Effective mass along ∇x from the ground state's density, in an oblique lattice with plane group p1

In the infinite continuum, H = −∇² + (∇²√ρ)/√ρ has ground state √ρ, where

ρ = 1 + 0.3 C₁ + 0.5 C₂ + 0.15 C₃
C₁ = cos x
C₂ = cos(x − y)
C₃ = sin(x + y)

The coordinates are the phases of the reciprocal basis vectors, in which ∇² = ∂x² + 0.5∂x∂y + 1.25∂y². For small k along ∇x the lowest band is φ|k|². Bound φ = m/m*, which is also a mean-field condensate's superfluid fraction at this density.

Bounds are rounded outwards (lower ones down, upper ones up). Percentages come from the printed numbers.

For periodic u, the state √ρ exp(iκ(x + u)) has energy κ²J, where J = ⟨ρ|∇(x + u)|²⟩ is a mean over the cell. The best u is exact to order κ², so φ = min J. Subdividing the cell proves 0.1 ≤ ρ ≤ 1.9, so φ ≥ 0.1. By Cauchy–Schwarz, any conserved current also gives a lower bound. A uniform one gives φ ≥ 1/⟨1/ρ⟩ ≥ 0.73. At fixed x, ρ averages to 1 + 0.3 cos x, so the best u(x) gives the harmonic mean of that, φ ≤ 0.96.

Any u has a residual r = ∇·ρ∇(x + u), and correcting it would lower J by exactly ⟨r (−∇·ρ∇)⁻¹ r⟩. Replacing ρ there by its extremes puts the minimum between J − R/0.1 and J − R/1.9, where R = ⟨r (−∇²)⁻¹ r⟩. These twelve waves are needed, with −∇²f = tf:

wave | t | mean square
f₁ = sin x | 1 | 1/2
f₂ = sin(x − y) | 1.75 | 1/2
f₃ = cos(x + y) | 2.75 | 1/2
f₄ = cos y | 1.25 | 1/2
f₅ = sin y | 1.25 | 1/2
f₆ = cos 2x | 4 | 1/2
f₇ = sin 2x | 4 | 1/2
f₈ = sin(2x − y) | 4.25 | 1/2
f₉ = cos 2y | 5 | 1/2
f₁₀ = cos(2x + y) | 6.25 | 1/2
f₁₁ = sin(2x − 2y) | 7 | 1/2
f₁₂ = sin(2x + 2y) | 11 | 1/2

∇x·∇C₁ = −f₁, ∇x·∇C₂ = −0.75 f₂ and ∇x·∇C₃ = 1.25 f₃. So u = 0 has r = −0.3 f₁ − 0.375 f₂ + 0.1875 f₃ and R = 0.3²×(1/2)/1 + 0.375²×(1/2)/1.75 + 0.1875²×(1/2)/2.75 ≈ 0.09157, giving 0.08 ≤ φ ≤ 0.96, which gains nothing from below. Next vary u in f₁, f₂ and f₃.

−∇·(C₁∇f₁) = f₇
−∇·(C₂∇f₁) = (1/8) f₅ + (7/8) f₈
−∇·(C₃∇f₁) = −(1/8) f₄ − (9/8) f₁₀
−∇·(C₁∇f₂) = −(1/2) f₅ + (5/4) f₈
−∇·(C₂∇f₂) = (7/4) f₁₁
−∇·(C₃∇f₂) = −(3/4) f₆ + f₉
−∇·(C₁∇f₃) = (3/4) f₄ + 2 f₁₀
−∇·(C₂∇f₃) = (5/4) f₆ + (3/2) f₉
−∇·(C₃∇f₃) = (11/4) f₁₂

With coefficients c₁, c₂ and c₃, J = 1 + 0.3 c₁ + 0.375 c₂ − 0.1875 c₃ + 0.5 c₁² + 0.875 c₂² + 1.375 c₃². Near its minimum, u = −0.3 f₁ − 0.21 f₂ + 0.07 f₃ has J ≈ 0.9085 and
r = −0.0075 f₂ − 0.005 f₃ − 0.021375 f₄ − 0.01275 f₅ − 0.067375 f₆ + 0.09 f₇ + 0.21 f₈ − 0.021 f₉ − 0.092625 f₁₀ + 0.18375 f₁₁ − 0.028875 f₁₂.
Then R ≈ 0.0102 (its largest parts being 51% from f₈, 24% from f₁₁ and 9.9% from f₇), so 0.806 ≤ φ ≤ 0.904. The best u has the symmetry of ∇x·∇ρ, and all such waves up to a cutoff give:

symmetrized waves in u | J ≤ | φ ≥ | φ ≤ | width/(1 − φ) | time
8 with t ≤ 2.75 | 0.909 | 0.806 | 0.903 | 91% | 0.8 ms
22 with t ≤ 7 | 0.897 | 0.876 | 0.896 | 19% | 0.6 ms
50 with t ≤ 17 | 0.8938 | 0.8909 | 0.8936 | 2.5% | 0.7 ms
112 with t ≤ 38.25 | 0.89325 | 0.89296 | 0.89324 | 0.26% | 1 ms
250 with t ≤ 85 | 0.893188 | 0.893173 | 0.893187 | 0.013% | 2 ms
422 with t ≤ 145.25 | 0.89318462 | 0.89318385 | 0.89318458 | 0.00068% | 7 ms

So 1.11958941 ≤ m*/m ≤ 1.11959033. Second order in ρ − 1 gives 1 − 0.09157, which is provably too high, by about 14% of 1 − φ. Along ∇y, φ lies in [0.924, 0.925], so that direction is lighter.

Changing the modulation gives:

ρ | second order | certified φ
1 + 0.15 C₁ + 0.25 C₂ + 0.075 C₃ | 0.977 | [0.976, 0.977]
1 + 0.5 C₂ + 0.15 C₃ | 0.953 | [0.949, 0.950]
1 + 0.3 C₁ + 0.15 C₃ | 0.949 | [0.946, 0.947]
1 + 0.3 C₁ + 0.5 C₂ | 0.915 | [0.902, 0.903]